Carrying a lower bound's operators from one geometry to the next: one C–H σ bond and one empty orbital of [CH₂=CHCH₂···H···CH₂OH]⁺ with H1 1.79 Å from C2 and 1.14 Å from C10

The reacting complex [CH₂=CHCH₂···H···CH₂OH]⁺, with H1 1.79 Å from C2 and 1.14 Å from C10, in a straight line. We keep 2 electrons in 3 localized RHF/6-31G orbitals, and freeze the other 38. Filled in the mean field: 1 = σ(H1–C10). Empty: 2 = p(C2), 3 = σ*(H1–C10).

Let a_p and b_p remove an up and a down electron from orbital p, and E_pq = a_p†a_q + b_p†b_q. Then H = Σ h_pq E_pq + ½ Σ (pq|rs) (E_pq E_rs − δ_qr E_ps) is defined by these rounded integrals, with h_pq = h_qp and (pq|rs) = (qp|rs) = (rs|pq). Any others are set to zero. That can drop small repulsion integrals, apart from their mean field, which we add to h. With that and the rounding, this H is only a model of the active space. Energies are in millihartree.
h11 = −1491, h22 = −656, h33 = −630, h12 = 89, h13 = −34, h23 = −116
(11|11) = 628, (11|22) = 312, (11|33) = 604, (22|22) = 550, (22|33) = 285, (33|33) = 634
(12|12) = 44, (13|13) = 151, (23|23) = 14
(11|12) = −89, (11|13) = 34, (11|23) = −26, (22|12) = 60, (22|13) = 52, (22|23) = −32, (33|12) = −88, (33|13) = −2, (33|23) = −16
(12|23) = 2, (13|23) = −38

E₀ is the lowest energy of this finite-basis H for 2 electrons with total spin 0. ⟨H⟩ is linear in the moments γ_pq = ⟨E_pq⟩ and Γ(pq|rs) = ⟨E_pq E_rs⟩ − δ_qr γ_ps, the spin-free one- and two-electron reduced density matrices (RDMs). As H is real, we can take the state to be real, with γ_pq = γ_qp and Γ(pq|rs) = Γ(rs|pq) = Γ(qp|sr). Minimizing ⟨H⟩ over all values of the moments that meet a chosen set of necessary conditions is a semidefinite program, and gives a lower bound (the variational 2-RDM method, or bootstrap).

Our operators are the excitations E_pq, the triplet excitations M_pq = √6 b_p†a_q, the singlet pairs S_pq = b_q a_p + b_p a_q, the triplet pairs T_pq = √6 a_q a_p, the hole pairs S† and T†, and c_p = √2 a_p and c†. The square roots only clear fractions. Averaging a state over all directions of its spin leaves γ and Γ unchanged, so we always do so, for trial states too. Then γ and Γ determine the averages of our operators' products. Normal ordering gives
⟨E_pq†E_rs⟩ = δ_pr γ_qs + Γ(qp|rs)
⟨M_pq†M_rs⟩ = 3δ_pr γ_qs − Γ(qp|rs) − 2Γ(qs|rp)
⟨S_pq†S_rs⟩ = Γ(pr|qs) + Γ(ps|qr)
For holes, add 2δ_pq w_rs + 2δ_rs w_pq − δ_ps w_rq − δ_rq w_ps to each Γ(pq|rs), where w = δ − γ.

The N-representability conditions that we impose are:
- Sum rules, two for the number of electrons and one for the total spin: Σ γ_pp = 2, Σ_r Γ(pq|rr) = γ_pq and Σ_r Γ(pr|rq) = γ_pq.
- Box bounds: 0 ≤ γ_pp ≤ 2, 0 ≤ Γ(pp|qq) ≤ 4, and any other γ is within ±1 and Γ within ±2.
- ⟨A†A⟩ ≥ 0 for each single operator A above.
- The square O†O has ⟨O†O⟩ ≥ 0 for every real combination O of the operators in a chosen basis, so that their moment matrix ⟨A†B⟩ is positive semidefinite. It has a block for each type of operator, and the constant 1 counts as type E. Complete blocks give the P (S, T), Q (S†, T†) and G (E, M) conditions. With only two electrons, P alone would already be exact.

This H is small enough to diagonalize, so we do that first. To make a trial state, we take the main kets of the exact lowest state, and optimize and round their amplitudes. This trial state, which we don't normalize, gives an upper bound. In its kets, pq creates the singlet pair a_p†b_q† + a_q†b_p†, and pp creates a_p†b_p†.
ψ = 100|11⟩ − 9|33⟩ − 3|22⟩ − |23⟩
Its energy is U ≈ −2368.560, and its correlation energy, counted from its first ket, is 14.6. The orbitals hold 1.98, 0.00 and 0.02 electrons. By the gap we mean U minus the lower bound, and by a gain or loss a rise or fall of the lower bound. We also solve with complete blocks beforehand, and use that bound and E₀ to judge our progress and decide when to stop.

We start with an empty basis. The bound is then −4248.

At each step we look for single operators or small groups that would rule out the current minimizer, and shortlist them, mainly by cheap estimates that use ψ. We try each candidate by solving again, and keep the one that raises the bound most per operator. Those that we show or work through are picked afterwards: the winner, and a sample that favours large gains and violations. Choices are made before rounding, and ties or very near ties are broken arbitrarily. Gains, losses and computed bounds follow from the rounded gaps, so a very small gain or loss shows as zero. Moments, matrix entries, weights and other diagnostics are each rounded from unrounded values, so they can disagree in the last digits, or show as zero when small. Numbers are computed in floating point unless they are called proved. Proved bounds are rounded outwards, and the windows between them come from the printed numbers, as do percentages. By the minimizer we mean the optimal moments, taken near their analytic centre if they aren't unique.

In tables, O combines the new operators, and perhaps some already in the basis, so that its square has a negative average at the minimizer.

Steps 1 to 4, showing only what we keep:
step | gap | add | O | ⟨O†O⟩ | in ψ | gain
1 | 1879 | E12, E22 | E12 + E22 | −4.0 | 0.01 | 596
2 | 1283 | E13, E23, E31, E32 | E32 − 0.9 E13 + 0.9 E23 − 0.8 E31 | −19 | 1.0 | 1035
3 | 247.9 | E33 | E13 − E33 | −3.9 | 0.05 | 147.1
4 | 100.8 | E21 | E12 + 0.6 E21 | −1.7 | 0.64 | 83.6

The dual solution is a certificate: it writes ⟨H⟩ as the bound plus nonnegative terms, such as weighted squares. A term's slack is its value in ψ, so the slacks add up to the gap and show where the bound, or ψ, falls short. In a tight certificate, an operator's square can therefore have a large weight only if the operator nearly annihilates ψ. A certificate's split into squares isn't unique, so squares that we quote in different places can come from different splits. If a square averages to −v at the minimizer, forcing it up to zero should raise the bound by about kv²/2, where k is its stiffness. A new operator often gains more than that, since it allows other squares too. One extra solve gives the stiffness of every square: 1/k = gᵀ(∇²Φ)⁻¹g, where g is the gradient of that average with respect to the independent moments, and Φ = −μ Σ log det is the interior-point solver's barrier, summed over the blocks and scalar inequalities, at the central path's point with μ = gap/200.

Step 5. The gap is 17.21. We try 22 candidates, and show 7.
Terms with most slack, taking at most one from each block: the square of E13 + 0.37 E22 − 0.37 E32 + 0.2 E31 + … with weight 289 has 7.2; the square of S33 with weight 62 has 2.0; 120Γ(33|33) has 1.9.
(a) The minimizer has Γ(13|13) = −0.30 (−0.18 in ψ; coefficient 151 in ⟨H⟩, counting every term with this moment), Γ(33|33) = 0 (0.016 in ψ) and Γ(11|11) = 1.88. For O = S33 + 0.2 S11,
⟨O†O⟩ = 2Γ(33|33) + 0.08Γ(11|11) + 0.8Γ(13|13) = 0.000 + 0.150 − 0.240 = −0.090, against 0.048 in ψ.
Adding S11 and S33 would give the enlarged matrix the lowest eigenvalue −0.10, whose eigenvector's square has stiffness 1100, which suggests a gain of 5.5. They gain 8.52.
(b) The minimizer has Γ(12|12) = −0.35 (−0.06 in ψ; coefficient 44 in ⟨H⟩), Γ(22|22) = 0 and Γ(23|23) = 0.00. For O = S22 + 0.9 S33 + 0.3 S11,
⟨O†O⟩ = 2Γ(22|22) + 1.62Γ(33|33) + 0.18Γ(11|11) + 3.6Γ(23|23) + 1.2Γ(12|12) + 1.08Γ(13|13) = 0.00 + 0.00 + 0.34 + 0.00 − 0.42 − 0.32 = −0.40, against 0.14 in ψ.
Adding S11, S22 and S33 would give eigenvalue −0.21 and stiffness 210, so we expect 4.6. They gain 15.16.
Gains from other candidates: M12 and M21 → 3.76; M13 and M31 → 8.39; M13 and M32 → 1.07; S12 and S33 → 1.07; S22 and S23 → 0.24.
We keep S11, S22 and S33. To see why S33 and S11 go together, note that S33|33⟩ = S11|11⟩. These kets have amplitudes −9 and 100 in ψ, so they cancel in S33 + 0.09 S11. Its square averages to 0 in ψ, against 0.032 for S33 alone. The new certificate has S11 in the square of S33 + 0.45 S22 + 0.12 S11, with weight 140, and its cross terms with S11 supply 65 of the coefficient 151 of Γ(13|13) in ⟨H⟩.

Step 6. The gap is 2.045. We try 22 candidates, and show 8.
Slack in each block or other part of the certificate, leaving out any that rounds to zero: box bounds 0.02, single operators 0.03, E 1.86, S 0.14.
(a) The minimizer has Γ(11|11) = 1.960 (1.982 in ψ) and Γ(11|12) = 0.018 (0.000 in ψ; coefficient −178 in ⟨H⟩). For A = S11†, B = S12† and C = S33†,
⟨A†A⟩ = 4 − 4γ11 + 2Γ(11|11) = 0.044
⟨A†B⟩ = −2γ12 + 2Γ(11|12) = 0.027, ⟨B†B⟩ = 2 − γ11 − γ22 + Γ(11|22) + Γ(12|21) = 0.035
⟨A†C⟩ = 2Γ(13|13) = −0.377, ⟨B†C⟩ = 2Γ(13|23) = 0.00, ⟨C†C⟩ = 4 − 4γ33 + 2Γ(33|33) = 3.96
So O = A − 0.6B + 0.1C has ⟨O†O⟩ = −0.012, against 0.011 in ψ.
Adding S11†, S12† and S33† would give eigenvalue −0.0088 and stiffness 2600, so we expect 0.10. They gain 0.140.
(b) The minimizer has Γ(11|13) = −0.136 (0.00 in ψ; coefficient 68 in ⟨H⟩), Γ(11|11) = 1.96, Γ(11|33) = 0.001 and Γ(13|31) = 0.001. For O = S13 + 0.07 S11,
⟨O†O⟩ = [Γ(11|33) + Γ(13|31)] + 0.0098Γ(11|11) + 0.28Γ(11|13) = 0.0020 + 0.0192 − 0.0381 = −0.0169, against 0.019 in ψ.
Adding S13 would give eigenvalue −0.031 and stiffness 1800, so we expect 0.86. It gains 1.121.
(c) The minimizer has Γ(12|22) = −0.016 (0.000 in ψ; coefficient 120 in ⟨H⟩), Γ(11|22) = 0.008, Γ(12|21) = 0.008 and Γ(22|22) = 0.004. For O = S22 + 0.9 S12,
⟨O†O⟩ = 2Γ(22|22) + 0.81[Γ(11|22) + Γ(12|21)] + 3.6Γ(12|22) = 0.008 + 0.013 − 0.058 = −0.037, against 0.0036 in ψ.
Adding S12 would give eigenvalue −0.024 and stiffness 2700, so we expect 0.78. It gains 1.341.
Gains from other candidates: the constant → 0.503; M11, M12 and M13 → 1.095; M31 and M33 → 0.207; S11† and S13† → 0.006; S13† and S33† → 0.013.
We keep S12, which takes a singlet pair from σ(H1–C10) and p(C2). Since S12 takes an electron from the nearly empty p(C2), it nearly annihilates ψ, and its square averages to about 0 there. The new certificate has S12 in the square of S22 + 0.95 S12 − 0.36 S33 + …, with weight 72.

Step 7. The gap is 0.704. We try 15 candidates, and show 8.
(a) The minimizer has Γ(11|13) = −0.13 (0.00 in ψ; coefficient 68 in ⟨H⟩). For A = S13† and B = S11†,
⟨A†A⟩ = 2 − γ11 − γ33 + Γ(11|33) + Γ(13|31) = 0.002
⟨A†B⟩ = −2γ13 + 2Γ(11|13) = −0.025, ⟨B†B⟩ = 4 − 4γ11 + 2Γ(11|11) = 0.040
So O = A + 0.5B has ⟨O†O⟩ = −0.013, against 0.011 in ψ.
Adding S11† and S13† would give eigenvalue −0.010 and stiffness 2700, so we expect 0.14. They gain 0.176.
(b) The minimizer has γ13 = −0.119 (0.00 in ψ; coefficient −68 in ⟨H⟩), γ11 = 1.98, γ33 = 0.018, Γ(13|13) = −0.185 and Γ(13|31) = 0. For O = E13 + 0.1 E31 + 0.1,
⟨O†O⟩ = [γ33 + Γ(13|31)] + 0.01[γ11 + Γ(13|31)] + 0.01 + 0.2Γ(13|13) + 0.22γ13 = 0.0180 + 0.0198 + 0.0100 − 0.0370 − 0.0262 = −0.0154, against 0.010 in ψ.
Adding the constant would give eigenvalue −0.017 and stiffness 1100, so we expect 0.16. It gains 0.469.
(c) The minimizer has Γ(11|13) = −0.132 (0.00 in ψ; coefficient 68 in ⟨H⟩), Γ(11|11) = 1.98 and Γ(11|33) = 0. For O = S13 + 0.07 S11,
⟨O†O⟩ = [Γ(11|33) + Γ(13|31)] + 0.0098Γ(11|11) + 0.28Γ(11|13) = 0.0000 + 0.0194 − 0.0370 = −0.0176, against 0.019 in ψ.
Adding S13 would give eigenvalue −0.018 and stiffness 1000, so we expect 0.16. It gains 0.396.
Gains from other candidates: E11 → 0.469; M11 and M13 → 0.289; M11, M31 and M33 → 0.345; M32 and M33 → 0.083; S13† and S33† → 0.188.
We keep the constant.

With 13 operators added, the gap is 0.235. We stop here, and accept this gap against the 0.044 that complete blocks would leave. We try removing each operator in turn, but drop none.

The sum-of-squares certificate for the conditions that we chose, rounded to rational numbers and verified in exact arithmetic, proves E₀ ≥ −2368.796. These are some of its main squares:
weight | operator | slack
477 | E13 + 0.19 E32 − 0.11 E12 − 0.11 E23 + … | 0.084
371 | E32 − 0.27 E23 − 0.22 E22 − 0.14 E33 + … | 0.146
187 | S22 + 0.4 S12 + 0.31 S33 + 0.06 S11 | 0.003
153 | S33 − 0.56 S12 + 0.09 S11 | <0.0001
Since E13 takes an electron from the nearly empty σ*(H1–C10), it nearly annihilates ψ, and its square averages to only 0.016 there.
Note that S22|22⟩ = S11|11⟩. These kets have amplitudes −3 and 100 in ψ, so they cancel in S22 + 0.03 S11. Its square averages to 0 in ψ, against 0.0036 for S22 alone.

With the trial state, we have proved −2368.796 ≤ E₀ ≤ −2368.560, a window of 0.236, or 1.6% of ψ's correlation energy. Our earlier diagonalization gave E₀ ≈ −2368.604, so the lower bound is off by 0.192 and the upper by 0.044.

The next geometry: 2 electrons in 3 orbitals of [CH₂=CHCH₂···H···CH₂OH]⁺ with H1 1.32 Å from C2 and 1.32 Å from C10. The orbitals are now 1 = σ(C2–H1–C10), 2 = σ*(H1–C2), 3 = σ*(H1–C10). We number each geometry's orbitals to match the last as well as we can, by their names, integrals and mean-field density, and carry each operator over by those numbers. H now has these integrals:
h11 = −1463, h22 = −675, h33 = −689, h12 = −76, h13 = −70, h23 = 188
(11|11) = 576, (11|22) = 477, (11|33) = 498, (22|22) = 590, (22|33) = 344, (33|33) = 592
(12|12) = 108, (13|13) = 117, (23|23) = 28
(11|12) = 76, (11|13) = 70, (11|23) = 64, (22|12) = −55, (22|13) = 92, (22|23) = 39, (33|12) = 97, (33|13) = −46, (33|23) = 33
(12|13) = 6, (12|23) = 32, (13|23) = 41

As before, we first diagonalize H, solve with complete blocks, and make a trial state:
ψ = 100|11⟩ − 8|33⟩ − 7|22⟩ + 2|23⟩ − |13⟩
Its energy is U ≈ −2366.807, and its correlation energy, counted from its first ket, is 16.8. The orbitals hold 1.98, 0.01 and 0.01 electrons.

With the same 13 operators, the bound is −2368.152 and the gap is 1.345. This is what removing some of them would lose, for the last H and for this one:
operator | loss before | loss now
1 | 0.469 | 0.404
E12 | 1.140 | 18.23
E13 | 43.7 | 202.7
E21 | 0.596 | 0.758
E32 | 1.599 | 3.10
E33 | 144.8 | 467
S12 | 1.307 | 4.51
S22 | 4.48 | 11.26
S33 | 10.46 | 10.56

Step 1. The gap is 1.345. We try 15 candidates, and show 8.
Slack by part: box bounds 0.09, single operators 0.09, E 1.05, S 0.12.
Terms with most slack: the square of E13 − 0.46 E32 + 0.42 E23 − 0.37 E33 + … with weight 263 has 0.65.
(a) The minimizer has Γ(12|31) = 0.005 (0.000 in ψ; coefficient 12 in ⟨H⟩). For A = M11 and B = M23,
⟨A†A⟩ = 3γ11 − 3Γ(11|11) = 0.0039
⟨A†B⟩ = −Γ(11|23) − 2Γ(12|31) = −0.0164, ⟨B†B⟩ = 3γ33 − 2Γ(22|33) − Γ(23|32) = 0.051
So O = A + 0.3B has ⟨O†O⟩ = −0.0014, against 0.0041 in ψ.
Adding M11 and M23 would give eigenvalue −0.0012 and stiffness 4300, so we expect 0.003. They gain 0.003.
(b) The minimizer has Γ(22|23) = −0.010 (−0.003 in ψ; coefficient 78 in ⟨H⟩), Γ(22|22) = 0.011, Γ(22|33) = 0 and Γ(23|32) = 0. For O = S23 + 0.6 S22,
⟨O†O⟩ = [Γ(22|33) + Γ(23|32)] + 0.72Γ(22|22) + 2.4Γ(22|23) = 0.0000 + 0.0079 − 0.0240 = −0.0161, against 0.0019 in ψ.
Adding S23 would give eigenvalue −0.019 and stiffness 4600, so we expect 0.83. It gains 1.031.
(c) The minimizer has Γ(11|23) = 0.005 (0.000 in ψ; coefficient 128 in ⟨H⟩), Γ(12|31) = 0.005 (0.000 in ψ; coefficient 12 in ⟨H⟩), Γ(11|22) = 0.000, Γ(11|33) = 0.001, Γ(12|21) = 0.000 and Γ(13|31) = 0.001. For O = S12 − S13,
⟨O†O⟩ = [Γ(11|22) + Γ(12|21)] + [Γ(11|33) + Γ(13|31)] − 2[Γ(11|23) + Γ(12|31)] = 0.0000 + 0.0020 − 0.0200 = −0.0180, against 0.0004 in ψ.
Adding S13 would give eigenvalue −0.017 and stiffness 9700, so we expect 1.4, except that a gain can't exceed the gap. It gains 1.098.
Gains from other candidates: M11 and M32 → 0.021; M12, M13 and M33 → 0.768; M13 and M33 → 0.309; M32 and M33 → 0.036; S12† and S13† → 0.021.
We keep S13, which takes a singlet pair from σ(C2–H1–C10) and σ*(H1–C10).

With 1 operator added, the gap is 0.247. We stop here, and accept this gap against the 0.063 that complete blocks would leave. We try removing each operator in turn, but drop none.

The sum-of-squares certificate for the conditions that we chose, rounded to rational numbers and verified in exact arithmetic, proves E₀ ≥ −2367.055. These are some of its main squares:
weight | operator | slack
277 | E23 − 0.96 E32 + 0.37 E22 + 0.23 E13 + … | 0.097
196 | S22 + 0.72 S33 − 0.3 S12 + 0.15 S13 + … | <0.0001
162 | S12 + 0.55 S33 + 0.05 S11 − 0.04 S13 | 0.046
110 | E13 + 0.63 E12 + 0.07 E31 + 0.05 E32 + … | 0.017
Note that S33|33⟩ = S11|11⟩. These kets have amplitudes −8 and 100 in ψ, so they cancel in S33 + 0.08 S11. Its square averages to 0 in ψ, against 0.025 for S33 alone.

With the trial state, we have proved −2367.055 ≤ E₀ ≤ −2366.806, a window of 0.249, or 1.5% of ψ's correlation energy. Our earlier diagonalization gave E₀ ≈ −2366.870, so the lower bound is off by 0.185 and the upper by 0.064.

The next geometry: 2 electrons in 3 orbitals of [CH₂=CHCH₂···H···CH₂OH]⁺ with H1 1.21 Å from C2 and 1.49 Å from C10. H now has these integrals:
h11 = −1461, h22 = −627, h33 = −709, h12 = −62, h13 = −79, h23 = 165
(11|11) = 580, (11|22) = 545, (11|33) = 410, (22|22) = 622, (22|33) = 326, (33|33) = 564
(12|12) = 130, (13|13) = 86, (23|23) = 24
(11|12) = 62, (11|13) = 79, (11|23) = 52, (22|12) = −25, (22|13) = 102, (22|23) = 26, (33|12) = 71, (33|13) = −71, (33|23) = 36
(12|13) = 3, (12|23) = 46, (13|23) = 15

As before, we first diagonalize H, solve with complete blocks, and make a trial state:
ψ = 200|11⟩ − 16|22⟩ − 12|33⟩ + 4|23⟩ − |12⟩ − |13⟩
Its energy is U ≈ −2357.446, and its correlation energy, counted from its first ket, is 15.4. The orbitals hold 1.98, 0.01 and 0.01 electrons.

With the same 14 operators, the bound is −2357.817 and the gap is 0.371. This is what removing some of them would lose, for the last H and for this one:
operator | loss before | loss now
1 | 0.069 | 0.178
E12 | 1.334 | 1.456
E13 | 1.641 | 0.547
E21 | 0.057 | 0.421
E22 | 1.147 | 0.210
E23 | 1.495 | 0.786
E33 | 0.468 | 1.200
S11 | 19.84 | 17.80
S13 | 1.098 | 1.336
S22 | 11.04 | 10.47

Step 1. The gap is 0.371. We try 9 candidates, and show 4.
(a) The minimizer has Γ(22|23) = 0.003 (−0.003 in ψ; coefficient 52 in ⟨H⟩) and Γ(23|33) = −0.008 (−0.002 in ψ; coefficient 72 in ⟨H⟩). For A = M23, B = M22 and C = M33,
⟨A†A⟩ = 3γ33 − 2Γ(22|33) − Γ(23|32) = 0.021
⟨A†B⟩ = 3γ23 − 3Γ(22|23) = −0.023, ⟨B†B⟩ = 3γ22 − 3Γ(22|22) = 0.001
⟨A†C⟩ = −3Γ(23|33) = 0.023, ⟨B†C⟩ = −Γ(22|33) − 2Γ(23|32) = 0, ⟨C†C⟩ = 3γ33 − 3Γ(33|33) = 0.001
So O = A + 0.9B − 0.9C has ⟨O†O⟩ = −0.060, against 0.0041 in ψ.
Adding M22, M23 and M33 would give eigenvalue −0.024 and stiffness 2000, so we expect 0.58, except that a gain can't exceed the gap. They gain 0.335.
(b) The minimizer has Γ(23|33) = −0.008 (−0.002 in ψ; coefficient 72 in ⟨H⟩). For A = M33 and B = M23,
⟨A†A⟩ = 3γ33 − 3Γ(33|33) = 0.001
⟨A†B⟩ = −3Γ(23|33) = 0.023, ⟨B†B⟩ = 3γ33 − 2Γ(22|33) − Γ(23|32) = 0.021
So O = A − 0.7B has ⟨O†O⟩ = −0.021, against 0.0031 in ψ.
Adding M23 and M33 would give eigenvalue −0.015 and stiffness 3900, so we expect 0.44, except that a gain can't exceed the gap. They gain 0.286.
(c) The minimizer has Γ(23|33) = −0.0078 (−0.002 in ψ; coefficient 72 in ⟨H⟩), Γ(22|33) = 0, Γ(23|32) = 0 and Γ(33|33) = 0.007. For O = S23 + 0.7 S33,
⟨O†O⟩ = [Γ(22|33) + Γ(23|32)] + 0.98Γ(33|33) + 2.8Γ(23|33) = 0.0000 + 0.0069 − 0.0218 = −0.0149, against 0.0019 in ψ.
Adding S23 would give eigenvalue −0.017 and stiffness 3200, so we expect 0.46, except that a gain can't exceed the gap. It gains 0.345.
Gains from other candidates: M22 and M23 → 0.326.
We keep S23, which takes a singlet pair from σ*(H1–C2) and σ*(H1–C10). The new certificate has S23 in the square of S23 + 0.16 S33 + 0.14 S22 + 0.004 S11 + …, with weight 401, and its cross terms with S23 supply 5.7 of the coefficient 6 of Γ(12|13) in ⟨H⟩.

With 1 operator added, the gap is 0.026. We stop here, and accept this gap against the 0.026 that complete blocks would leave. We try removing each operator in turn, and drop 9 that add little. We keep these, with a gap of 0.026:
Complete blocks: S

The sum-of-squares certificate for the conditions that we chose, rounded to rational numbers and verified in exact arithmetic, proves E₀ ≥ −2357.472. These are some of its main squares:
weight | operator | slack
686 | S23 + 0.15 S33 + 0.14 S22 + 0.05 S12 + … | 0.010
470 | S12 + 0.23 S13 − 0.1 S22 + … | 0.005
413 | S22 + 0.08 S13 + 0.08 S11 + … | 0.002
361 | S33 − 0.21 S13 + 0.06 S11 | 0.004
Note that S22|22⟩ = S11|11⟩. These kets have amplitudes −16 and 200 in ψ, so they cancel in S22 + 0.08 S11. Its square averages to 0 in ψ, against 0.025 for S22 alone.

With the trial state, we have proved −2357.472 ≤ E₀ ≤ −2357.445, a window of 0.027, or 0.18% of ψ's correlation energy. Our earlier diagonalization gave E₀ ≈ −2357.471, so the lower bound is off by 0.001 and the upper by 0.026.

Here is a summary, with the gap that each H has if we give it the final basis, or complete blocks:
H1–C2 minus H1–C10 in Å | gap at first | added | dropped | kept | gap then | with the final basis | with complete blocks
0.65 | 1879 | 13 | 0 | 13 | 0.235 | 0.044 | 0.044
0 | 1.345 | 1 | 0 | 14 | 0.247 | 0.063 | 0.063
−0.28 | 0.371 | 1 | 9 | 6 | 0.026 | 0.026 | 0.026